Ground-state bootstrap of an anharmonic well in a magnetic field

A spinless particle of unit mass and charge moves in ℝ², with ħ = 1, in a uniform field B = 3 across the plane. H = ½(p − A)² + V, with A = ½B(−y, x) and
  V = (x² − 2)² + 2(y − x²/4)².
Bound the ground energy E₀ on both sides.

Bounds, including those on trial energies, are rounded outwards (lower ones down, upper ones up). Widths, growth factors and percentages come from the printed numbers, and keep two significant digits.

Expanded,
  H = 0.5p_x² + 0.5p_y² − 1.5xp_y + 1.5yp_x + 1.125x⁴ − x²y − 2.875x² + 3.125y² + 4.
Means are averaged over the symmetry x → −x with complex conjugation. The equations of motion are
  i[H, x] = p_x + 1.5y
  i[H, y] = p_y − 1.5x
  i[H, p_x] = 1.5p_y − 4.5x³ + 2xy + 5.75x
  i[H, p_y] = −1.5p_x + x² − 6.25y
and stationarity gives
  O = x: ⟨p_x⟩ + 1.5⟨y⟩ = 0
  O = p_y: −1.5⟨p_x⟩ + ⟨x²⟩ − 6.25⟨y⟩ = 0
  O = xy: ⟨xp_y⟩ + ⟨yp_x⟩ − 1.5⟨x²⟩ + 1.5⟨y²⟩ = 0
  O = xp_x: ⟨p_x²⟩ + 1.5⟨xp_y⟩ + 1.5⟨yp_x⟩ − 4.5⟨x⁴⟩ + 2⟨x²y⟩ + 5.75⟨x²⟩ = 0
  O = yp_y: ⟨p_y²⟩ − 1.5⟨xp_y⟩ − 1.5⟨yp_x⟩ + ⟨x²y⟩ − 6.25⟨y²⟩ = 0
No operator lowers the ground energy, so ⟨O†[H, O]⟩ ≥ 0:
  O = x − iy: −⟨xp_y⟩ + ⟨yp_x⟩ + 1.5⟨x²⟩ + 1.5⟨y²⟩ + 1 ≥ 0
  O = p_x + ip_y: −1.5⟨p_x²⟩ − 1.5⟨p_y²⟩ + 4.5⟨x³p_y⟩ + ⟨x²p_x⟩ − 2⟨xyp_y⟩ − 5.75⟨xp_y⟩ − 6.25⟨yp_x⟩ + 6.75⟨x²⟩ − ⟨y⟩ + 0.25 ≥ 0
  O = p_x − ip_y: 1.5⟨p_x²⟩ + 1.5⟨p_y²⟩ − 4.5⟨x³p_y⟩ − ⟨x²p_x⟩ + 2⟨xyp_y⟩ + 5.75⟨xp_y⟩ + 6.25⟨yp_x⟩ + 6.75⟨x²⟩ − ⟨y⟩ + 0.25 ≥ 0
  O = p_x − ix: −⟨p_x²⟩ + 1.5⟨xp_y⟩ − 1.5⟨yp_x⟩ − 4.5⟨x⁴⟩ + 2⟨x²y⟩ + 12.5⟨x²⟩ − ⟨y⟩ − 2.375 ≥ 0
  O = p_y − iy: −⟨p_y²⟩ + 1.5⟨xp_y⟩ − 1.5⟨yp_x⟩ + ⟨x²y⟩ − 6.25⟨y²⟩ + 3.625 ≥ 0
Products of x and p are Weyl-ordered.

The lowest Landau level and V ≥ 0 give E₀ ≥ 1.5. With mixed moments, H equals 1.7 + v†Gv, where the positive pivots of G's Gaussian elimination show that it is a sum of squares:
  v = (ip_y, p_x, y, x², ix, 1), G = [0.5, 0.405, 1.19, −0.145, −0.75, 0; 0.405, 0.5, 0.75, 0, −0.65, 0; 1.19, 0.75, 3.125, −0.5, −1.73, 0; −0.145, 0, −0.5, 1.125, 0.188, −2.01; −0.75, −0.65, −1.73, 0.188, 1.145, 0; 0, 0, 0, −2.01, 0, 4.14], pivots ≈ 0.50, 0.17, 0.027, 1.0, 0.0093, 0.099
So E₀ ≥ 1.7.

By themselves, squares O†O with O above weight 2 add nothing, since their leading terms can't cancel. They count in the rows that impose both ⟨O†O⟩ ≥ 0 and ⟨O†[H, O]⟩ ≥ 0. The weights are 1 for x and 2 for y and each momentum. The table has the least and greatest ⟨H⟩ that the constraints allow, for all O up to a weight, from exactly checked semidefinite duals. The width between them is relative to E₀ − min V ≈ 3.31.

constraints | free moments | lower | upper | width | seconds
squares only | 11 | 1.82 | none | — | 0.008
both, weight 2 | 5 | 1.82 | 4.66 | 0.86 | 0.02
both, weight 3 | 11 | 3.12 | 4.61 | 0.45 | 0.03
both, weight 4 | 19 | 3.3026 | 3.396 | 0.028 | 0.1
both, weight 5 | 34 | 3.3067 | 3.3137 | 0.0021 | 0.3
both, weight 6 | 46 | 3.308085 | 3.3103 | 6.7×10⁻⁴ | 1
both, weight 7 | 74 | 3.30810174 | 3.3092 | 3.3×10⁻⁴ | 5
both, weight 8 | 90 | 3.30810248 | 3.30810250 | 6.0×10⁻⁹ | 30

A trial state with 46 oscillator states a mode gives E₀ ≤ 3.30810249. With constraints left out at weight 5, each bound's distance from the opposite end of the best interval, [3.30810248, 3.30810249], grows by the factor in brackets:

restriction | lower | upper
momenta appear in no product | 2.73 (×410) | 4.65 (×240)
no product of two momenta | 3.294 (×10) | 3.45 (×25)
no O above weight 2 mixes variables | 3.270 (×27) | 3.72 (×74)
⟨O†[H, O]⟩ ≥ 0 only to weight 4, stationarity kept | 3.3026 (×3.9) | 3.396 (×16)
⟨O†O⟩ only to weight 4 | 3.3059 (×1.6) | 3.321 (×2.3)

With ⟨H⟩ at most the trial state's energy, the constraints bound other means, beside uncertified values.

mean of | certified at weight 5 | an optimum with squares only
L = xp_y − yp_x | [2.691, 2.722] | 2.79
x² + y² | [2.126, 2.140] | 2.40
y | [0.4289, 0.4313] | 0.50
x² − y² | [1.3050, 1.3101] | 1.61
(x² + y²)² | [5.762, 5.808] | not fixed

The trial states (x + iy)ᵐ exp(−(x² + y²)/4v) have energies
  m = 0: 0.25/v + 4 + 0.25v + 3.375v² ≤ 5.207 at v = 0.32
  m = 1: 0.5/v + 2.5 + 0.5v + 10.125v² ≤ 5.220 at v = 0.28
At B = 0, weight 5 and a trial state put the ground energy in [2.87212, 2.87226], so the diamagnetic shift is in [0.435842, 0.435983]. Keeping the zero-field state adds B²⟨x² + y²⟩/8 ≈ 2.29, which is 430% above the shift's upper bound. In other fields, at weight 5:

B | E₀ | ⟨xp_y − yp_x⟩
1.5 | [3.001, 3.022] | [1.236, 1.316]
4.5 | [3.7276, 3.7364] | [4.217, 4.257]
6 | [4.235, 4.248] | [5.785, 5.829]